Raising a lower bound with T1 and T2 operators, a few at a time: two C–C σ bonds of housane with its C1–C2 bond stretched to 2.10 Å

Housane (C₅H₈, SMILES C1CC2CC12, with its heavy atoms numbered from the left), with its C1–C2 bond stretched from 1.54 to 2.10 Å. Bond lengths in Å: C1–C5 1.52. We keep 4 electrons in 4 atom-centred combinations of RHF/6-31G orbitals, and freeze the other 34. They are 1 = sp(C1→C5), 2 = sp(C5→C1), 3 = sp(C1→C2), 4 = sp(C2→C1).

Let a_p and b_p remove an up and a down electron from orbital p, and E_pq = a_p†a_q + b_p†b_q. Then H = Σ h_pq E_pq + ½ Σ (pq|rs) (E_pq E_rs − δ_qr E_ps) is defined by these rounded integrals, with h_pq = h_qp and (pq|rs) = (qp|rs) = (rs|pq). Any others are set to zero. That can drop small repulsion integrals, apart from their mean field, which we add to h. With that and the rounding, this H is only a model of the active space. Energies are in millihartree.
h11 = −1755, h22 = −1539, h33 = −1634, h44 = −1240, h12 = −469, h13 = −112, h14 = −49, h23 = −61, h24 = −14, h34 = −143
(11|11) = 789, (11|22) = 491, (11|33) = 594, (11|44) = 279, (22|22) = 808, (22|33) = 363, (22|44) = 244, (33|33) = 644, (33|44) = 332, (44|44) = 643
(12|12) = 14, (13|13) = 60, (23|23) = 3, (34|34) = 9
(11|12) = 17, (11|13) = 20, (11|14) = 3, (11|23) = 4, (11|34) = −18, (22|12) = 15, (22|13) = 18, (22|14) = 3, (22|23) = −9, (22|24) = −4, (22|34) = −3, (33|12) = −2, (33|13) = 34, (33|14) = 3, (33|23) = 10, (33|34) = −6, (44|12) = 3, (44|13) = 30, (44|14) = −3, (44|23) = 8, (44|24) = 2, (44|34) = −6
(12|13) = 3, (13|14) = −4, (13|23) = 2, (13|34) = 4

E₀ is the lowest energy of this finite-basis H for N↑ = 2 up and N↓ = 2 down electrons. Write u_p = a_p†a_p and d_p = b_p†b_p for the occupations. ⟨H⟩ is linear in the moments, the expectation values of normal-ordered products, which make up the reduced density matrices (RDMs). As H is real, we can take the state to be real, so that a product and its adjoint have the same moment. We also average every state over exchanging up and down, so that ⟨d1⟩ = ⟨u1⟩ and so on. Minimizing ⟨H⟩ over all values of the moments that meet a chosen set of necessary conditions is a semidefinite program, and gives a lower bound (the variational 2-RDM method, or bootstrap).

The N-representability conditions that we impose are:
- Sum rules: ⟨(N↑ − 2)X⟩ = ⟨(N↓ − 2)X⟩ = 0, where X is 1, a_p†a_q or b_p†b_q.
- The square O†O has ⟨O†O⟩ ≥ 0 for every real combination O of the operators in a chosen basis, so that their moment matrix ⟨A†B⟩ is positive semidefinite. It has a block for each way of changing N↑ and N↓, up to exchanging them: a†a (with b†b and 1), a†b, aa, ba, a†a†, a†b†, a and a†. Complete blocks give the P (pair), Q (hole pair) and G (particle–hole) conditions.

For a cubic operator O, the three-body terms cancel in the anticommutator {O†, O} = O†O + OO†, which we take as its square. So ⟨{O†, O}⟩ ≥ 0 is one more condition on the same moments (Erdahl). Cubic operators in the basis get blocks of their own, with entries ⟨{A†, B}⟩. The blocks are a†aa (with b†ba) and b†aa, which if complete give the T2 condition, and aaa and baa, which give T1.

This H is small enough to diagonalize, so we do that first. To make a trial state, we take the main kets of the exact lowest state, and optimize and round their amplitudes. This trial state, which we don't normalize, gives an upper bound. In its kets, pq creates the singlet pair a_p†b_q† + a_q†b_p†, and pp creates a_p†b_p†.
ψ = 200|12 34⟩ + 165|11 34⟩ + 163|22 34⟩ + 124|12 33⟩ + 123|12 44⟩ + 118|11 44⟩ + 115|22 33⟩ + 96|11 33⟩ + 91|22 44⟩ + 12|13 24⟩ − 8|24 33⟩ − 7|14 33⟩ − 6|33 44⟩ − 4|11 23⟩ − 4|23 44⟩ − 3|11 22⟩ − 3|14 22⟩ − 2|13 44⟩
Its energy is U ≈ −4857.544, and its correlation energy, counted from the determinant of its most occupied natural orbitals, is 51. The orbitals hold 1.01, 0.99, 1.00 and 1.00 electrons. By the gap we mean U minus the lower bound, and by a gain or loss a rise or fall of the lower bound. We also use E₀ to judge our progress and decide when to stop.

We start with every linear and quadratic operator in the basis. The bound is then −4859.097.

At each step we look for single operators or small groups that would rule out the current minimizer, and shortlist them, mainly by cheap estimates that use ψ. We try each candidate by solving again, and keep the one that raises the bound most per operator. Those that we show or work through are picked afterwards: the winner, and a sample that favours large gains and violations. Choices are made before rounding, and ties or very near ties are broken arbitrarily. Gains, losses and computed bounds follow from the rounded gaps, so a very small gain or loss shows as zero. Moments, matrix entries, weights and other diagnostics are each rounded from unrounded values, so they can disagree in the last digits, or show as zero when small. Numbers are computed in floating point unless they are called proved. Proved bounds are rounded outwards, and the windows between them come from the printed numbers, as do percentages. By the minimizer we mean the optimal moments, taken near their analytic centre if they aren't unique.

The dual solution is a certificate: it writes ⟨H⟩ as the bound plus nonnegative terms, such as weighted squares. A term's slack is its value in ψ, so the slacks add up to the gap and show where the bound, or ψ, falls short. In a tight certificate, an operator's square can therefore have a large weight only if the operator nearly annihilates ψ. A certificate's split into squares isn't unique, so squares that we quote in different places can come from different splits. If a square averages to −v at the minimizer, forcing it up to zero should raise the bound by about kv²/2, where k is its stiffness. A new operator often gains more than that, since it allows other squares too. One extra solve gives the stiffness of every square: 1/k = gᵀ(∇²Φ)⁻¹g, where g is the gradient of that average with respect to the independent moments, and Φ = −μ Σ log det is the interior-point solver's barrier, summed over the blocks and scalar inequalities, at the central path's point with μ = gap/200.

Step 1. The gap is 1.553. We try 22 candidates, and show 10.
Slack in each block or other part of the certificate, leaving out any that rounds to zero: a†a 0.93, a†b 0.18, aa 0.06, ba 0.20, a†a† 0.06, a†b† 0.12.
Terms with most slack, taking at most one from each block: the square of u3 + d3 + 0.82 u4 − 1.8 + … with weight 95 has 0.48; the square of a1†b1 + 0.62 a2†b1 − 0.46 a1†b2 + 0.3 a3†b4 + … with weight 223 has 0.10.
(a) The minimizer has ⟨a1†b3†b1a3⟩ = −0.0148 (−0.0124 in ψ; coefficient 120 in ⟨H⟩, counting every term with this moment) and ⟨u1d2⟩ = 0.2929 (0.2904 in ψ). For A = b1†a2a1, B = b3†a4a1 and C = b3†a3a2,
⟨{A†, A}⟩ = ⟨u1⟩ + ⟨u1u2⟩ − ⟨u1d1⟩ − ⟨u1d2⟩ = 0.0002
⟨{A†, B}⟩ = −⟨a1†b4†b2a3⟩ = −0.0086, ⟨{B†, B}⟩ = ⟨u3⟩ + ⟨u1u4⟩ − ⟨u1d3⟩ − ⟨u3d4⟩ = 0.1602
⟨{A†, C}⟩ = ⟨a1†b3†b1a3⟩ = −0.0148, ⟨{B†, C}⟩ = ⟨a1†a4†a3a2⟩ = 0.2338, ⟨{C†, C}⟩ = ⟨u3⟩ + ⟨u2u3⟩ − ⟨u2d3⟩ − ⟨u3d3⟩ = 0.340
So O = A − 0.8B + 0.6C has ⟨{O†, O}⟩ = −0.0033, against 0.00074 in ψ.
Adding b1†a2a1, b3†a4a1 and b3†a3a2 would give the enlarged matrix the lowest eigenvalue −0.0016, whose eigenvector's square has stiffness 230000, which suggests a gain of 0.29. They gain 0.534, though none of them helps alone.
(b) The minimizer has ⟨a2†b4†b2a4⟩ = −0.0147 (−0.0122 in ψ; coefficient 0 in ⟨H⟩) and ⟨u1d2⟩ = 0.2929 (0.2904 in ψ). For A = b2†a2a1, B = b4†a3a2 and C = b4†a4a1,
⟨{A†, A}⟩ = ⟨u2⟩ + ⟨u1u2⟩ − ⟨u1d2⟩ − ⟨u2d2⟩ = 0.0003
⟨{A†, B}⟩ = ⟨a1†b4†b2a3⟩ = 0.0086, ⟨{B†, B}⟩ = ⟨u4⟩ + ⟨u2u3⟩ − ⟨u2d4⟩ − ⟨u3d4⟩ = 0.1601
⟨{A†, C}⟩ = −⟨a2†b4†b2a4⟩ = 0.0147, ⟨{B†, C}⟩ = ⟨a1†a4†a3a2⟩ = 0.2338, ⟨{C†, C}⟩ = ⟨u4⟩ + ⟨u1u4⟩ − ⟨u1d4⟩ − ⟨u4d4⟩ = 0.340
So O = A + 0.8B − 0.6C has ⟨{O†, O}⟩ = −0.0032, against 0.0010 in ψ.
Adding b2†a2a1, b4†a4a1 and b4†a3a2 would give eigenvalue −0.0015 and stiffness 200000, so we expect 0.23. They gain 0.369, though none of them helps alone.
(c) The minimizer has ⟨u1d3⟩ = 0.2369 (0.2397 in ψ). For A = b1a4a3 and B = b4a3a1,
⟨{A†, A}⟩ = 1 − ⟨u1⟩ − ⟨u3⟩ − ⟨u4⟩ + ⟨u1d3⟩ + ⟨u1d4⟩ + ⟨u3u4⟩ = 0.00019
⟨{A†, B}⟩ = −⟨a1†b4†b1a4⟩ = −0.0150, ⟨{B†, B}⟩ = 1 − ⟨u1⟩ − ⟨u3⟩ − ⟨u4⟩ + ⟨u1u3⟩ + ⟨u1d4⟩ + ⟨u3d4⟩ = 0.37
So O = A + 0.04B has ⟨{O†, O}⟩ = −0.00042, against 0.00048 in ψ.
Adding b4a3a1 and b1a4a3 would give eigenvalue −0.00041 and stiffness 1500000, so we expect 0.13. They gain 0.156, though neither helps alone.
Gains from other candidates: a1†a4a3, b1†b3a4 and b2†b4a4 → 0.376; b1†a2a1 and b4†a4a2 → 0.156; b1†a4a1, b1†a3a2 and b3†a4a3 → 0.450; b1†a4a1 and b2†a4a2 → 0.125; b3a2a1 and b2a3a1 → 0.251; b3a2a1, b1a4a1 and b1a3a2 → 0.450; b3a4a1, b3a3a2 and b1a4a3 → 0.534.
We keep b1†a2a1, b3†a4a1 and b3†a3a2. To see why b3†a4a1 and b3†a3a2 go together, note that b3†a4a1|11 44⟩ = b3†a3a2|12 34⟩. These kets have amplitudes 118 and 200 in ψ, so they cancel in b3†a4a1 − 0.59 b3†a3a2. Its square averages to 0.0043 in ψ, against 0.16 for b3†a4a1 alone. The new certificate has b3†a3a2 in the square of b1†a2a1 − 0.69 b3†a4a1 + 0.5 b3†a3a2, with weight 308.

Step 2. The gap is 1.019. We try 25 candidates, and show 9.
Terms with most slack: the square of u4 + d4 + 0.62 u3 − 1.47 + … with weight 360 has 0.20; the square of b1†a2a1 − 0.69 b3†a4a1 + 0.5 b3†a3a2 with weight 308 has 0.14.
(a) The minimizer has ⟨a1†b4†b2a3⟩ = 0.0054 (0.0077 in ψ; coefficient 0 in ⟨H⟩) and ⟨u1d2⟩ = 0.2920 (0.2904 in ψ). For A = b1†a2a1, B = b3†a4a1, C = b3†a3a2 and D = b2†a2a1,
⟨{A†, A}⟩ = ⟨u1⟩ + ⟨u1u2⟩ − ⟨u1d1⟩ − ⟨u1d2⟩ = 0.000321
⟨{A†, B}⟩ = −⟨a1†b4†b2a3⟩ = −0.005411, ⟨{B†, B}⟩ = ⟨u3⟩ + ⟨u1u4⟩ − ⟨u1d3⟩ − ⟨u3d4⟩ = 0.16066
⟨{A†, C}⟩ = ⟨a1†b3†b1a3⟩ = −0.008147, ⟨{B†, C}⟩ = ⟨a1†a4†a3a2⟩ = 0.23369, ⟨{C†, C}⟩ = ⟨u3⟩ + ⟨u2u3⟩ − ⟨u2d3⟩ − ⟨u3d3⟩ = 0.34047
⟨{A†, D}⟩ = ⟨a1†a2⟩ − ⟨d1a1†a2⟩ − ⟨d2a1†a2⟩ = 0.000137, ⟨{B†, D}⟩ = −⟨a2†b3†b2a4⟩ = −0.00001, ⟨{C†, D}⟩ = ⟨a1†b3†b2a3⟩ = 0.00006, ⟨{D†, D}⟩ = ⟨u2⟩ + ⟨u1u2⟩ − ⟨u1d2⟩ − ⟨u2d2⟩ = 0.00038
So O = A − 0.62B + 0.45C − 0.4D has ⟨{O†, O}⟩ = −0.000073, against 0.00035 in ψ.
Adding b2†a2a1 would give eigenvalue −0.000042 and stiffness 1700000, so we expect 0.001. It gains 0.005.
(b) The minimizer has ⟨a1†a4†a3a2⟩ = 0.2337 (0.2312 in ψ; coefficient 0 in ⟨H⟩). For A = b3†a4a1, B = b4†a3a1 and C = b3†a3a2,
⟨{A†, A}⟩ = ⟨u3⟩ + ⟨u1u4⟩ − ⟨u1d3⟩ − ⟨u3d4⟩ = 0.1607
⟨{A†, B}⟩ = −⟨a3†b3†b4a4⟩ = −0.1440, ⟨{B†, B}⟩ = ⟨u4⟩ + ⟨u1u3⟩ − ⟨u1d4⟩ − ⟨u3d4⟩ = 0.1300
⟨{A†, C}⟩ = ⟨a1†a4†a3a2⟩ = 0.2337, ⟨{B†, C}⟩ = −⟨a1†b3†b4a2⟩ = −0.2062, ⟨{C†, C}⟩ = ⟨u3⟩ + ⟨u2u3⟩ − ⟨u2d3⟩ − ⟨u3d3⟩ = 0.3405
So O = A + 0.45B − 0.4C has ⟨{O†, O}⟩ = −0.00082, against 0.00026 in ψ.
Adding b4†a3a1 would give eigenvalue −0.00076 and stiffness 650000, so we expect 0.19. It gains 0.169.
Gains from other candidates: b1†a4a3 → 0.094; b2†a3a2 and b4†a2a1 → 0.110; b3†a2a1 → 0.002; b3†a4a3 → 0.024; b4†a2a1 → 0.019; b4†a4a2 → 0.016; b2a2a1, b4a4a1 and b4a3a2 → 0.108.
We keep b4†a3a1, which takes two electrons from sp(C1→C5) and sp(C1→C2) and puts one into sp(C2→C1). Note that b4†a3a1|12 33⟩ = −b3†a4a1|12 44⟩. These kets have amplitudes 124 and 123 in ψ, so they cancel in b4†a3a1 + b3†a4a1. Its square averages to 0.0032 in ψ, against 0.13 for b4†a3a1 alone. The new certificate has b4†a3a1 in the square of b3†a4a1 + 0.61 b4†a3a1 + 0.48 b1†a2a1 − 0.29 b3†a3a2, with weight 209.

Step 3. The gap is 0.850. We try 26 candidates, and show 11.
(a) The minimizer has ⟨u3⟩ = 0.4982 (0.5013 in ψ) and ⟨u1u3⟩ = 0.2499 (0.2520 in ψ). For A = b1†a2a1, B = b3†a4a1, C = b4†a3a1 and D = b1†a3a2,
⟨{A†, A}⟩ = ⟨u1⟩ + ⟨u1u2⟩ − ⟨u1d1⟩ − ⟨u1d2⟩ = 0.000741
⟨{A†, B}⟩ = −⟨a1†b4†b2a3⟩ = −0.007234, ⟨{B†, B}⟩ = ⟨u3⟩ + ⟨u1u4⟩ − ⟨u1d3⟩ − ⟨u3d4⟩ = 0.15946
⟨{A†, C}⟩ = −⟨a1†b3†b2a4⟩ = 0.005683, ⟨{B†, C}⟩ = −⟨a3†b3†b4a4⟩ = −0.14341, ⟨{C†, C}⟩ = ⟨u4⟩ + ⟨u1u3⟩ − ⟨u1d4⟩ − ⟨u3d4⟩ = 0.13062
⟨{A†, D}⟩ = ⟨d1a1†a3⟩ − ⟨u2a1†a3⟩ = 0.0044, ⟨{B†, D}⟩ = 0, ⟨{C†, D}⟩ = −⟨a1†b1†b4a2⟩ = −0.0014, ⟨{D†, D}⟩ = ⟨u1⟩ − ⟨u1d2⟩ − ⟨u1d3⟩ + ⟨u2u3⟩ = 0.22
So O = A + 0.46B + 0.46C − 0.02D has ⟨{O†, O}⟩ = −0.000058, against 0.000049 in ψ.
Adding b1†a3a2 would give eigenvalue −0.000042 and stiffness 10000000, so we expect 0.009. It gains 0.013.
(b) The minimizer has ⟨u1d4⟩ = 0.2668 (0.2646 in ψ) and ⟨a1†b2†b4a3⟩ = 0.012 (0.005 in ψ; coefficient 0 in ⟨H⟩). For A = b4†a2a1, B = b2†a3a2 and C = b2†a4a1,
⟨{A†, A}⟩ = ⟨u4⟩ + ⟨u1u2⟩ − ⟨u1d4⟩ − ⟨u2d4⟩ = 0.00011
⟨{A†, B}⟩ = ⟨a1†b2†b4a3⟩ = 0.0119, ⟨{B†, B}⟩ = ⟨u2⟩ + ⟨u2u3⟩ − ⟨u2d2⟩ − ⟨u2d3⟩ = 0.279
⟨{A†, C}⟩ = −⟨a2†b2†b4a4⟩ = 0.0070, ⟨{B†, C}⟩ = ⟨a1†a4†a3a2⟩ = 0.232, ⟨{C†, C}⟩ = ⟨u2⟩ + ⟨u1u4⟩ − ⟨u1d2⟩ − ⟨u2d4⟩ = 0.222
So O = A − 0.12B + 0.1C has ⟨{O†, O}⟩ = −0.00068, against 0.00035 in ψ.
Adding b2†a4a1, b2†a3a2 and b4†a2a1 would give eigenvalue −0.00090 and stiffness 160000, so we expect 0.065. They gain 0.188, and separately they gain 0.041, 0.024 and 0.024.
Gains from other candidates: b1†a4a2 → 0.040; b1†a4a3 → 0.045; b2†a2a1 → 0.010; b2†a4a1 → 0.041; b2†a4a2 → 0.013; b3†a3a1 → 0.006; b3†a4a3 → 0.036; b4†a2a1 → 0.024; b2a4a1, b4a4a1 and b4a4a3 → 0.117.
We keep b2†a4a1, b2†a3a2 and b4†a2a1. The new certificate has b2†a3a2 in the square of b4†a2a1 + 0.71 b1†a2a1 − 0.68 b3†a4a1 + 0.41 b3†a3a2 − 0.11 b2†a3a2 + …, with weight 206, and its cross terms with b2†a3a2 supply 19 of the coefficient 40 of ⟨d3a2†a3⟩ in ⟨H⟩.

Step 4. The gap is 0.662. We try 23 candidates, and show 12.
Terms with most slack: the square of d4 + u4 + 0.72 d3 − 1.3 + … with weight 156 has 0.12; the square of b1†a2a1 − 0.98 b3†a4a1 + 0.57 b3†a3a2 − 0.22 b4†a3a1 + … with weight 261 has 0.10; the square of b2a1 − b1a2 + 0.43 b4a3 − 0.43 b3a4 + … with weight 62 has 0.036.
(a) The minimizer has ⟨u1d4⟩ = 0.2665 (0.2646 in ψ) and ⟨a2†b2†b4a4⟩ = −0.0049 (−0.0029 in ψ; coefficient 0 in ⟨H⟩). For A = b4†a2a1, B = b1†a4a2 and C = b2†a4a1,
⟨{A†, A}⟩ = ⟨u4⟩ + ⟨u1u2⟩ − ⟨u1d4⟩ − ⟨u2d4⟩ = 0.00027
⟨{A†, B}⟩ = ⟨a1†b1†b4a4⟩ = −0.00329, ⟨{B†, B}⟩ = ⟨u1⟩ − ⟨u1d2⟩ − ⟨u1d4⟩ + ⟨u2u4⟩ = 0.1939
⟨{A†, C}⟩ = −⟨a2†b2†b4a4⟩ = 0.00485, ⟨{B†, C}⟩ = −⟨a1†b1†b2a2⟩ = −0.2065, ⟨{C†, C}⟩ = ⟨u2⟩ + ⟨u1u4⟩ − ⟨u1d2⟩ − ⟨u2d4⟩ = 0.2225
So O = A − 0.4B − 0.4C has ⟨{O†, O}⟩ = −0.00043, against 0.00022 in ψ.
Adding b1†a4a2 would give eigenvalue −0.00040 and stiffness 310000, so we expect 0.025. It gains 0.013.
(b) The minimizer has ⟨u4⟩ = 0.5018 (0.4990 in ψ). For A = b4a4a3, B = b1a3a1 and C = b2a3a2,
⟨{A†, A}⟩ = 1 − ⟨u3⟩ − 2⟨u4⟩ + ⟨u3u4⟩ + ⟨u3d4⟩ + ⟨u4d4⟩ = 0.00027
⟨{A†, B}⟩ = −⟨a1†b1†b4a4⟩ = 0.00329, ⟨{B†, B}⟩ = 1 − 2⟨u1⟩ − ⟨u3⟩ + ⟨u1u3⟩ + ⟨u1d1⟩ + ⟨u1d3⟩ = 0.1939
⟨{A†, C}⟩ = −⟨a2†b2†b4a4⟩ = 0.00485, ⟨{B†, C}⟩ = ⟨a1†b1†b2a2⟩ = 0.2065, ⟨{C†, C}⟩ = 1 − 2⟨u2⟩ − ⟨u3⟩ + ⟨u2u3⟩ + ⟨u2d2⟩ + ⟨u2d3⟩ = 0.2225
So O = A + 0.4B − 0.4C has ⟨{O†, O}⟩ = −0.00043, against 0.00022 in ψ.
Adding b1a3a1, b2a3a2 and b4a4a3 would give eigenvalue −0.00034 and stiffness 410000, so we expect 0.024. They gain 0.013, though none of them helps alone.
Gains from other candidates: b1†a4a3 → 0.045; b2†a2a1 → 0.032; b2†a3a1 → 0.016; b2†a4a3 → 0.041; b3†a2a1 → 0.023; b3†a3a1 → 0.097; b3†a4a2 → 0.115; b4†a4a1 → 0.112; b4†a3a2 → 0.110; b4†a4a3 → 0.021.
We keep b3†a4a2, which takes two electrons from sp(C5→C1) and sp(C2→C1) and puts one into sp(C1→C2). The new certificate has b3†a4a2 in the square of b4†a2a1 − 0.12 b1†a2a1 + 0.05 b3†a4a1 − 0.03 b3†a4a2 + …, with weight 756.

Step 5. The gap is 0.547. We try 22 candidates, and show 6.
add | lowest eigenvector of the enlarged matrix | eigenvalue −v | eigenvector's square in ψ | k | kv²/2 | gain
b1†a3a1 | 0.7 b2†a3a2 + 0.6 b1†a3a1 − 0.2 b1†a2a1 + 0.2 b3†a4a1 + … | −0.00022 | 0.000016 | 1500000 | 0.036 | 0.069
b1†a3a2 | 0.8 b4†a2a1 + 0.5 b1†a2a1 + 0.2 b4†a3a1 − 0.025 b1†a3a2 + … | −0.00013 | 0.000072 | 3200000 | 0.027 | 0.047
b1†a4a3 | 0.7 b1†a4a3 − 0.6 b3†a4a1 − 0.4 b4†a3a1 + 0.1 b3†a3a2 + … | −0.00069 | 0.000034 | 390000 | 0.093 | 0.067
b4†a4a3 | 0.9 b4†a4a3 + 0.3 b3†a4a1 + 0.1 b2†a3a2 − 0.1 b3†a3a2 + … | −0.00036 | 0.000024 | 400000 | 0.026 | 0.103
b1a2a1, b3a3a2, b4a4a2 | 0.8 b1a2a1 + 0.4 b4a4a2 − 0.4 b3a3a2 | −0.00034 | 0.00028 | 390000 | 0.023 | 0.012
b1a3a1, b2a3a2, b4a4a3 | 0.8 b4a4a3 + 0.4 b1a3a1 − 0.4 b2a3a2 | −0.00036 | 0.00016 | 340000 | 0.022 | 0.012
We keep b4†a4a3, which takes two electrons from sp(C1→C2) and sp(C2→C1) and puts one into sp(C2→C1). Note that (b4†a4a3)†|13 24⟩ = −(b2†a3a2)†|12 34⟩. These kets have amplitudes 12 and 200 in ψ, so they cancel in the adjoint of b4†a4a3 + 0.06 b2†a3a2. Its square averages to 0.00066 in ψ, against 0.0011 for b4†a4a3 alone. The new certificate has b4†a4a3 in the square of b4†a4a3 + 0.11 b2†a3a2 + 0.1 b4†a2a1 − 0.08 b2†a4a1 + …, with weight 485.

Step 6. The gap is 0.444. We try 22 candidates, and show 10.
Terms with most slack: the square of u1 + d1 + 0.77 u3 − 2.25 + … with weight 554 has 0.08; the square of b3†a4a1 − 0.55 b1†a2a1 − 0.53 b4†a2a1 − 0.5 b3†a3a2 + … with weight 233 has 0.07.
(a) The minimizer has ⟨u1d4⟩ = 0.2661 (0.2646 in ψ) and ⟨a1†b1†b3a3⟩ = −0.0037 (−0.0029 in ψ; coefficient 120 in ⟨H⟩). For A = b1†a4a3, B = b3†a4a1, C = b4†a3a1 and D = b2†a4a1,
⟨{A†, A}⟩ = ⟨u1⟩ − ⟨u1d3⟩ − ⟨u1d4⟩ + ⟨u3u4⟩ = 0.00046
⟨{A†, B}⟩ = −⟨a1†b1†b3a3⟩ = 0.00373, ⟨{B†, B}⟩ = ⟨u3⟩ + ⟨u1u4⟩ − ⟨u1d3⟩ − ⟨u3d4⟩ = 0.1598
⟨{A†, C}⟩ = ⟨a1†b1†b4a4⟩ = −0.00200, ⟨{B†, C}⟩ = −⟨a3†b3†b4a4⟩ = −0.14361, ⟨{C†, C}⟩ = ⟨u4⟩ + ⟨u1u3⟩ − ⟨u1d4⟩ − ⟨u3d4⟩ = 0.1309
⟨{A†, D}⟩ = −⟨a1†b1†b3a2⟩ = −0.0048, ⟨{B†, D}⟩ = ⟨a2†a3⟩ − ⟨d1a2†a3⟩ − ⟨d4a2†a3⟩ = 0.005, ⟨{C†, D}⟩ = −⟨a2†b3†b4a4⟩ = 0.000, ⟨{D†, D}⟩ = ⟨u2⟩ + ⟨u1u4⟩ − ⟨u1d2⟩ − ⟨u2d4⟩ = 0.22
So O = A − 0.5B − 0.5C + 0.03D has ⟨{O†, O}⟩ = −0.00064, against 0.00041 in ψ.
Adding b1†a4a3 would give eigenvalue −0.00077 and stiffness 540000, so we expect 0.16. It gains 0.101.
(b) The minimizer has ⟨u4⟩ = 0.5011 (0.4990 in ψ). For A = b4a4a3, B = b1a3a1 and C = b2a3a2,
⟨{A†, A}⟩ = 1 − ⟨u3⟩ − 2⟨u4⟩ + ⟨u3u4⟩ + ⟨u3d4⟩ + ⟨u4d4⟩ = 0.00023
⟨{A†, B}⟩ = −⟨a1†b1†b4a4⟩ = 0.00200, ⟨{B†, B}⟩ = 1 − 2⟨u1⟩ − ⟨u3⟩ + ⟨u1u3⟩ + ⟨u1d1⟩ + ⟨u1d3⟩ = 0.1939
⟨{A†, C}⟩ = −⟨a2†b2†b4a4⟩ = 0.00369, ⟨{B†, C}⟩ = ⟨a1†b1†b2a2⟩ = 0.2065, ⟨{C†, C}⟩ = 1 − 2⟨u2⟩ − ⟨u3⟩ + ⟨u2u3⟩ + ⟨u2d2⟩ + ⟨u2d3⟩ = 0.2225
So O = A + 0.4B − 0.4C has ⟨{O†, O}⟩ = −0.00058, against 0.00022 in ψ.
Adding b1a3a1, b2a3a2 and b4a4a3 would give eigenvalue −0.00047 and stiffness 600000, so we expect 0.066. They gain 0.032, though none of them helps alone.
Gains from other candidates: b1†a4a1 → 0.046; b1†a4a2 → 0.046; b2†a2a1 → 0.012; b2†a3a1 → 0.056; b2†a4a2 → 0.046; b2†a4a3 → 0.043; b4†a4a1 → 0.019; b2a2a1, b3a3a1 and b4a4a1 → 0.023.
We keep b1†a4a3, which takes two electrons from sp(C1→C2) and sp(C2→C1) and puts one into sp(C1→C5). The new certificate has b1†a4a3 in the square of b4†a2a1 + 0.94 b1†a2a1 + 0.79 b1†a4a3 − 0.36 b4†a4a3 + …, with weight 204, and its cross terms with b1†a4a3 supply −117 of the coefficient −196 of ⟨a1†a4⟩ in ⟨H⟩.

Step 7. The gap is 0.343. We try 23 candidates, and show 7.
Slack by part: a†a 0.183, a†b 0.011, ba 0.056, a†b† 0.023, b†aa 0.070.
add | eigenvector | −v | in ψ | k | kv²/2 | gain
b1†a3a1 | 0.6 b2†a3a2 + 0.6 b1†a3a1 + 0.4 b1†a4a3 − 0.2 b4†a3a1 + … | −0.00034 | 0.000048 | 410000 | 0.024 | 0.053
b1†a4a2 | 0.6 b4†a2a1 − 0.5 b2†a4a1 − 0.5 b1†a4a2 + 0.3 b1†a4a3 + … | −0.00043 | 0.000067 | 470000 | 0.043 | 0.050
b2†a4a3, b3†a3a1, b4†a3a2 | 0.6 b4†a3a2 + 0.5 b2†a4a3 − 0.4 b1†a2a1 + 0.4 b3†a4a2 + … | −0.00091 | 0.000056 | 130000 | 0.054 | 0.136
b2†a4a3, b4†a3a2 | 0.6 b2†a4a3 + 0.4 b3†a4a2 − 0.4 b1†a2a1 + 0.4 b4†a3a2 + … | −0.00073 | 0.00019 | 170000 | 0.045 | 0.099
b3†a4a3 | 0.5 b4†a4a3 − 0.5 b3†a4a1 + 0.4 b1†a2a1 + 0.3 b3†a4a3 + … | −0.000084 | 0.00010 | 530000 | 0.002 | 0.009
b4†a3a2 | 0.6 b1†a2a1 − 0.5 b3†a4a1 − 0.4 b3†a4a2 − 0.3 b4†a3a2 + … | −0.00043 | 0.00031 | 120000 | 0.011 | 0.030
b2a2a1, b3a3a1, b4a4a1 | 0.8 b2a2a1 − 0.4 b3a3a1 + 0.4 b4a4a1 | −0.00039 | 0.00016 | 450000 | 0.034 | 0.024
We keep b1†a3a1, which takes two electrons from sp(C1→C5) and sp(C1→C2) and puts one into sp(C1→C5). Note that b2†a3a2|12 34⟩ = −b1†a3a1|12 34⟩ and b2†a3a2|13 24⟩ = b1†a3a1|12 34⟩. In ψ, |12 34⟩ and |13 24⟩ have amplitudes 200 and 12, so they cancel in b2†a3a2 + 0.94 b1†a3a1. Its square averages to 0.0006 in ψ, against 0.28 for b2†a3a2 alone. The new certificate has b1†a3a1 in the square of b2†a3a2 + 0.91 b1†a3a1 + 0.19 b1†a4a3 − 0.07 b3†a3a2 + …, with weight 261.

Step 8. The gap is 0.290. We try 22 candidates, and show 12.
(a) The minimizer has ⟨u2d4⟩ = 0.2358 (0.2347 in ψ) and ⟨a1†b4†b3a2⟩ = 0.2399 (0.2389 in ψ; coefficient 0 in ⟨H⟩). For A = b4†a3a2, B = b3†a4a2 and C = b3†a3a1,
⟨{A†, A}⟩ = ⟨u4⟩ + ⟨u2u3⟩ − ⟨u2d4⟩ − ⟨u3d4⟩ = 0.15988
⟨{A†, B}⟩ = −⟨a3†b3†b4a4⟩ = −0.14390, ⟨{B†, B}⟩ = ⟨u3⟩ + ⟨u2u4⟩ − ⟨u2d3⟩ − ⟨u3d4⟩ = 0.13120
⟨{A†, C}⟩ = −⟨a1†b4†b3a2⟩ = −0.23990, ⟨{B†, C}⟩ = ⟨a1†a3†a4a2⟩ = 0.21224, ⟨{C†, C}⟩ = ⟨u3⟩ + ⟨u1u3⟩ − ⟨u1d3⟩ − ⟨u3d3⟩ = 0.3652
So O = A + 0.6B + 0.3C has ⟨{O†, O}⟩ = −0.00023, against 0.000039 in ψ.
Adding b3†a3a1 and b4†a3a2 would give eigenvalue −0.00052 and stiffness 140000, so we expect 0.019. They gain 0.080, and separately they gain 0.018 and 0.024.
(b) The minimizer has ⟨u2d4⟩ = 0.2358 (0.2347 in ψ) and ⟨a2†b2†b4a4⟩ = −0.0035 (−0.0029 in ψ; coefficient 0 in ⟨H⟩). For A = b4†a2a1, B = b2†a4a1, C = b1†a4a2 and D = b1†a3a1,
⟨{A†, A}⟩ = ⟨u4⟩ + ⟨u1u2⟩ − ⟨u1d4⟩ − ⟨u2d4⟩ = 0.00021
⟨{A†, B}⟩ = −⟨a2†b2†b4a4⟩ = 0.00347, ⟨{B†, B}⟩ = ⟨u2⟩ + ⟨u1u4⟩ − ⟨u1d2⟩ − ⟨u2d4⟩ = 0.22278
⟨{A†, C}⟩ = ⟨a1†b1†b4a4⟩ = −0.00236, ⟨{B†, C}⟩ = −⟨a1†b1†b2a2⟩ = −0.20663, ⟨{C†, C}⟩ = ⟨u1⟩ − ⟨u1d2⟩ − ⟨u1d4⟩ + ⟨u2u4⟩ = 0.19401
⟨{A†, D}⟩ = −⟨a1†b2†b3a4⟩ = −0.0056, ⟨{B†, D}⟩ = −⟨a1†b4†b3a2⟩ = −0.2399, ⟨{C†, D}⟩ = ⟨a1†a3†a4a2⟩ = 0.2122, ⟨{D†, D}⟩ = ⟨u1⟩ + ⟨u1u3⟩ − ⟨u1d1⟩ − ⟨u1d3⟩ = 0.302
So O = A − 0.87B − 0.77C − 0.13D has ⟨{O†, O}⟩ = −0.00061, against 0.00018 in ψ.
Adding b1†a4a2 would give eigenvalue −0.00032 and stiffness 590000, so we expect 0.030. It gains 0.037.
Gains from other candidates: b2†a2a1 → 0.019; b2†a4a2 → 0.013; b2†a4a3, b3†a3a1 and b4†a3a2 → 0.117; b2†a4a3 and b4†a3a2 → 0.062; b3†a4a3 → 0.010; b4†a4a1 → 0.019; b4†a3a2 → 0.024; b4†a4a2 → 0.017; b1a3a1, b2a3a2 and b4a4a3 → 0.009; b3a3a1, b4a4a1 and b3a4a2 → 0.020.
We keep b3†a3a1 and b4†a3a2. Note that (b4†a3a2)†|11 44⟩ = −(b3†a3a1)†|12 34⟩. These kets have amplitudes 118 and 200 in ψ, so they cancel in the adjoint of b4†a3a2 + 0.59 b3†a3a1. Its square averages to 0.0040 in ψ, against 0.16 for b4†a3a2 alone. The new certificate has b3†a3a1 in the square of b4†a3a2 + 0.59 b3†a4a2 + 0.41 b3†a4a1 + 0.31 b3†a3a1 + 0.22 b4†a3a1 + …, with weight 194, and its cross terms with b3†a3a1 supply −26 of the coefficient −72 of ⟨d1a3†a4⟩ in ⟨H⟩.

Step 9. The gap is 0.210. We try 19 candidates, and show 7.
Slack by part: a†a 0.103, a†b 0.018, ba 0.026, a†b† 0.023, b†aa 0.040.
Terms with most slack: the square of u1 + d1 + 0.65 u3 − 2.05 + … with weight 586 has 0.07; the square of b4†a2a1 + 0.36 b1†a2a1 + 0.26 b3†a4a1 + 0.21 b4†a3a1 + … with weight 520 has 0.022.
(a) The minimizer has ⟨a2†b2†b4a4⟩ = −0.0035 (−0.0029 in ψ; coefficient 0 in ⟨H⟩). For A = b2†a4a3, B = b4†a3a2, C = b3†a4a2 and D = b3†a3a1,
⟨{A†, A}⟩ = ⟨u2⟩ − ⟨u2d3⟩ − ⟨u2d4⟩ + ⟨u3u4⟩ = 0.00031
⟨{A†, B}⟩ = ⟨a2†b2†b4a4⟩ = −0.00351, ⟨{B†, B}⟩ = ⟨u4⟩ + ⟨u2u3⟩ − ⟨u2d4⟩ − ⟨u3d4⟩ = 0.15948
⟨{A†, C}⟩ = −⟨a2†b2†b3a3⟩ = 0.00235, ⟨{B†, C}⟩ = −⟨a3†b3†b4a4⟩ = −0.14386, ⟨{C†, C}⟩ = ⟨u3⟩ + ⟨u2u4⟩ − ⟨u2d3⟩ − ⟨u3d4⟩ = 0.13158
⟨{A†, D}⟩ = ⟨a1†b2†b3a4⟩ = 0.00566, ⟨{B†, D}⟩ = −⟨a1†b4†b3a2⟩ = −0.23958, ⟨{C†, D}⟩ = ⟨a1†a3†a4a2⟩ = 0.2129, ⟨{D†, D}⟩ = ⟨u3⟩ + ⟨u1u3⟩ − ⟨u1d3⟩ − ⟨u3d3⟩ = 0.3661
So O = A + 0.97B + 0.67C + 0.23D has ⟨{O†, O}⟩ = −0.00053, against 0.00013 in ψ.
Adding b2†a4a3 would give eigenvalue −0.00032 and stiffness 550000, so we expect 0.028. It gains 0.037.
(b) The minimizer has ⟨a2†b2†b4a4⟩ = −0.0035 (−0.0029 in ψ; coefficient 0 in ⟨H⟩). For A = b4†a2a1, B = b1†a4a2 and C = b2†a4a1,
⟨{A†, A}⟩ = ⟨u4⟩ + ⟨u1u2⟩ − ⟨u1d4⟩ − ⟨u2d4⟩ = 0.00022
⟨{A†, B}⟩ = ⟨a1†b1†b4a4⟩ = −0.00237, ⟨{B†, B}⟩ = ⟨u1⟩ − ⟨u1d2⟩ − ⟨u1d4⟩ + ⟨u2u4⟩ = 0.1944
⟨{A†, C}⟩ = −⟨a2†b2†b4a4⟩ = 0.00351, ⟨{B†, C}⟩ = −⟨a1†b1†b2a2⟩ = −0.20670, ⟨{C†, C}⟩ = ⟨u2⟩ + ⟨u1u4⟩ − ⟨u1d2⟩ − ⟨u2d4⟩ = 0.2224
So O = A − 0.35B − 0.34C has ⟨{O†, O}⟩ = −0.00018, against 0.00014 in ψ.
Adding b1†a4a2 would give eigenvalue −0.00034 and stiffness 440000, so we expect 0.025. It gains 0.033.
Gains from other candidates: b1†a3a2 → 0.019; b4†a4a1 → 0.018; b4†a4a2 → 0.013; b2a2a1, b3a3a1 and b4a4a1 → 0.003; b1a3a1, b2a3a2 and b4a4a3 → 0.011.
We keep b2†a4a3, which takes two electrons from sp(C1→C2) and sp(C2→C1) and puts one into sp(C5→C1).

Step 10. The gap is 0.173. We try 21 candidates, and show 9.
add | eigenvector | −v | in ψ | k | kv²/2 | gain
b1†a4a1 | 0.5 b1†a2a1 + 0.4 b4†a2a1 + 0.4 b3†a4a1 − 0.011 b1†a4a1 + … | −0.000024 | 0.0000069 | 14000000 | 0.004 | 0.005
b1†a4a1, b1†a3a2, b2†a3a1 | 0.5 b1†a3a2 + 0.5 b2†a3a1 − 0.4 b4†a2a1 + 0.3 b2†a3a2 + … | −0.00032 | 0.000008 | 210000 | 0.011 | 0.029
b1†a4a2 | 0.5 b2†a4a1 + 0.5 b1†a4a2 − 0.5 b4†a2a1 + 0.3 b1†a2a1 + … | −0.00015 | 0.000058 | 520000 | 0.006 | 0.011
b1†a4a2, b3†a2a1 | 0.5 b2†a4a1 − 0.5 b3†a2a1 + 0.5 b1†a4a2 − 0.3 b4†a2a1 + … | −0.00028 | 0.000010 | 310000 | 0.012 | 0.018
b1†a4a2, b3†a4a3 | 0.5 b2†a4a1 + 0.5 b1†a4a2 + 0.3 b3†a4a3 − 0.3 b1†a4a3 + … | −0.00024 | 0.000007 | 240000 | 0.007 | 0.019
b2†a2a1 | 0.6 b4†a2a1 − 0.5 b2†a2a1 + 0.3 b4†a3a2 + 0.3 b1†a2a1 + … | −0.000046 | 0.000014 | 1300000 | 0.001 | 0.011
b2†a3a1 | 0.7 b1†a2a1 + 0.4 b4†a2a1 + 0.3 b3†a4a1 + 0.014 b2†a3a1 + … | −0.000029 | 0.0000080 | 9300000 | 0.004 | 0.006
b3†a4a3 | 0.5 b2†a4a3 − 0.5 b3†a4a1 + 0.3 b3†a4a3 + 0.3 b4†a3a2 + … | −0.000036 | 0.000016 | 1600000 | 0.001 | 0.002
b4†a4a1 | 0.5 b4†a4a1 + 0.5 b4†a2a1 + 0.5 b1†a2a1 + 0.4 b3†a3a1 + … | −0.00011 | 0.000008 | 650000 | 0.004 | 0.009
We keep b1†a4a2, which takes two electrons from sp(C5→C1) and sp(C2→C1) and puts one into sp(C1→C5).

Step 11. The gap is 0.162. We try 16 candidates, and show 9.
add | eigenvector | −v | in ψ | k | kv²/2 | gain
b1†a4a1, b1†a3a2, b2†a3a1 | 0.5 b1†a3a2 − 0.5 b4†a2a1 + 0.5 b2†a3a1 + 0.3 b2†a3a2 + … | −0.00021 | 0.000006 | 290000 | 0.006 | 0.031
b1†a3a2, b2†a3a1 | 0.4 b1†a2a1 + 0.4 b2†a3a2 + 0.3 b2†a4a3 − 0.3 b4†a2a1 + … | −0.00014 | 0.000008 | 720000 | 0.007 | 0.023
b1†a3a2, b2†a3a1, b2†a4a2 | 0.5 b1†a3a2 − 0.5 b4†a2a1 + 0.5 b2†a3a1 + 0.4 b2†a3a2 + … | −0.00020 | 0.000006 | 290000 | 0.006 | 0.032
b2†a2a1 | 0.5 b2†a2a1 − 0.4 b4†a2a1 + 0.4 b2†a4a1 + 0.4 b1†a4a2 + … | −0.000059 | 0.000020 | 2400000 | 0.004 | 0.013
b2†a3a1 | 0.5 b2†a4a1 + 0.5 b1†a4a2 + 0.4 b2†a4a3 − 0.021 b2†a3a1 + … | −0.000057 | 0.0000042 | 6700000 | 0.011 | 0.013
b3†a2a1 | 0.6 b3†a2a1 − 0.5 b2†a4a1 − 0.4 b1†a4a2 − 0.3 b2†a4a3 + … | −0.00013 | 0.000006 | 580000 | 0.005 | 0.007
b3†a4a3 | 0.5 b2†a4a3 + 0.4 b2†a4a1 + 0.4 b1†a4a2 + 0.4 b3†a4a3 + … | −0.000094 | 0.0000040 | 460000 | 0.002 | 0.008
b4†a4a1 | 0.5 b4†a4a1 + 0.5 b3†a3a1 + 0.4 b4†a2a1 + 0.4 b1†a2a1 + … | −0.000088 | 0.0000083 | 930000 | 0.004 | 0.020
b4†a4a2 | 0.5 b3†a3a2 + 0.5 b4†a4a2 + 0.4 b4†a2a1 + 0.3 b1†a4a3 + … | −0.000054 | 0.000034 | 640000 | 0.001 | 0.004
We keep b4†a4a1, which takes two electrons from sp(C1→C5) and sp(C2→C1) and puts one into sp(C2→C1).

Step 12. The gap is 0.142. We try 14 candidates, and show 9.
add | eigenvector | −v | in ψ | k | kv²/2 | gain
b2†a3a1, b2†a4a2 | 0.5 b1†a2a1 − 0.5 b2†a4a1 − 0.4 b1†a4a2 + 0.3 b4†a4a3 + … | −0.000068 | 0.0000084 | 2400000 | 0.006 | 0.023
b1†a4a1, b2†a3a1 | 0.5 b1†a2a1 − 0.5 b2†a4a1 − 0.4 b1†a4a2 + 0.3 b4†a4a3 + … | −0.000081 | 0.000010 | 2200000 | 0.007 | 0.023
b1†a4a1, b2†a3a1, b2†a4a2 | 0.5 b2†a4a1 − 0.5 b1†a4a1 + 0.4 b1†a4a2 − 0.4 b2†a4a2 + … | −0.00016 | 0.000006 | 170000 | 0.002 | 0.026
b1†a4a1, b2†a4a2 | 0.5 b2†a4a1 − 0.5 b1†a4a1 − 0.5 b2†a4a2 + 0.4 b1†a4a2 + … | −0.000087 | 0.0000068 | 160000 | 0.001 | 0.010
b1†a3a2 | 0.4 b1†a2a1 − 0.4 b2†a4a3 + 0.4 b4†a4a3 − 0.02 b1†a3a2 + … | −0.000034 | 0.0000039 | 8700000 | 0.005 | 0.007
b2†a3a1 | 0.4 b4†a4a3 + 0.4 b1†a2a1 − 0.3 b2†a4a1 + 0.023 b2†a3a1 + … | −0.000039 | 0.0000055 | 8400000 | 0.006 | 0.009
b3†a2a1 | 0.6 b3†a2a1 − 0.4 b2†a4a1 − 0.4 b1†a4a2 − 0.3 b1†a2a1 + … | −0.000040 | 0.0000048 | 860000 | 0.001 | 0.002
b3†a4a3 | 0.6 b2†a4a3 + 0.4 b4†a3a2 + 0.3 b2†a4a1 + 0.3 b3†a4a3 + … | −0.000029 | 0.0000019 | 1700000 | 0.001 | 0.004
b4†a4a2 | 0.5 b4†a2a1 + 0.5 b3†a3a2 + 0.5 b4†a4a2 + 0.3 b4†a4a1 + … | −0.000026 | 0.000023 | 950000 | <0.001 | 0.001
We keep b2†a3a1 and b2†a4a2.

With 18 operators added, the bound is −4857.663 and the gap is 0.119. We stop here, because little is left to gain in this way.

To judge what completing one block would gain, we can add up kv²/2 over the negative eigenvectors that it would have at the last minimizer:
block | lowest eigenvalue | Σ kv²/2 | gain
a†aa | −0.00039 | 0.077 | 0.078
b†aa | −0.00013 | 0.011 | 0.021
aaa | 0 | 0 | 0.000
baa | −0.00013 | 0.011 | 0.021
Completing every cubic block would leave a gap of 0.041.

To see which of the first 11 choices still matter, we take each out of the final basis in turn:
operators | gain when added | loss if removed now
b1†a2a1, b3†a4a1, b3†a3a2 | 0.534 | 0.100
b4†a3a1 | 0.169 | 0.024
b2†a4a1, b2†a3a2, b4†a2a1 | 0.188 | 0.147
b3†a4a2 | 0.115 | 0.026
b4†a4a3 | 0.103 | 0.023
b1†a4a3 | 0.101 | 0.024
b1†a3a1 | 0.053 | 0.008
b3†a3a1, b4†a3a2 | 0.080 | 0.032
b2†a4a3 | 0.037 | 0.015
b1†a4a2 | 0.011 | 0.026
b4†a4a1 | 0.020 | 0.016

A cheaper search takes the candidate with the highest score per operator at each step, without trying the others. Let −v be the lowest eigenvalue that the candidate's block would have at the minimizer, and s the average in ψ of that eigenvector's square. From the same start, each score picks up to 13 operators, and stops sooner if it finds no candidate that fits. These are its picks, and the gap after each:
By the violation v: b2†a2a1, b4†a4a1 and b4†a3a2 → 1.184; b2†a4a3 → 1.059; b3†a4a2 → 0.899; b3†a4a3 → 0.861; b1†a4a1 → 0.705; b3†a2a1 → 0.676; b4†a4a3 → 0.634; b4†a2a1 → 0.558; b2†a3a2 → 0.341; b2†a4a2 → 0.295; b3†a3a1 → 0.248.
By the relative violation v/(v + s): b2†a4a2 and b3†a4a3 → 1.302; b2†a3a1 → 1.183; b1†a4a1 → 1.000; b4†a3a1 → 0.805; b1†a3a2 → 0.695; b1†a4a3 → 0.660; b3†a2a1 → 0.578; b4†a3a2 → 0.474; b2†a4a3 → 0.445; b4†a2a1 → 0.431; b2†a4a1 → 0.372; b2†a2a1 → 0.336.
By their product v²/(v + s): b2†a2a1, b4†a4a1 and b4†a3a2 → 1.184; b2†a4a3 → 1.059; b3†a4a2 → 0.899; b3†a4a3 → 0.861; b1†a4a1 → 0.705; b3†a2a1 → 0.676; b1†a2a1, b3†a4a1 and b3†a3a2 → 0.473; b1†a4a3 → 0.343; b4†a3a1 → 0.303.
By the estimate kv²/2, capped at gap × v/(v + s): b1†a4a1 and b3†a4a3 → 1.275; b2†a3a1 → 1.097; b1†a2a1, b1†a4a3, b3†a4a1 and b3†a3a2 → 0.720; b4†a3a1 → 0.590; b1†a4a2 → 0.469; b4†a4a2 → 0.417; b2†a3a2 → 0.377; b2†a4a3 and b4†a4a1 → 0.264.
The search above left 0.210 after 13 operators.

The sum-of-squares certificate for the conditions that we chose, rounded to rational numbers and verified in exact arithmetic, proves E₀ ≥ −4857.664. These are some of its main squares:
weight | operator | slack
380 | u1 + 0.69 u3 + 0.61 d1 − 1.64 + … | 0.036
555 | b1†a2a1 + 0.39 b4†a3a1 + 0.28 b3†a4a1 − 0.1 b1†a4a3 + … | 0.006
317 | b2†a3a2 + 0.82 b1†a3a1 − 0.46 b2†a4a1 − 0.32 b1†a4a2 + … | 0.004
245 | b2†a4a1 + 0.83 b1†a4a2 − 0.74 b4†a4a3 + 0.24 b1†a3a1 + … | 0.004
142 | b4†a3a2 + 0.83 b3†a3a1 + 0.76 b3†a4a2 + 0.65 b4†a4a1 + … | 0.005
92 | b4†a4a3 + 0.73 b3†a4a1 + 0.35 b4†a3a1 − 0.26 b3†a3a2 + … | 0.003

With the trial state, we have proved −4857.664 ≤ E₀ ≤ −4857.544, a window of 0.120, or 0.24% of ψ's correlation energy. Our earlier diagonalization gave E₀ ≈ −4857.583, so the lower bound is off by 0.081 and the upper by 0.039.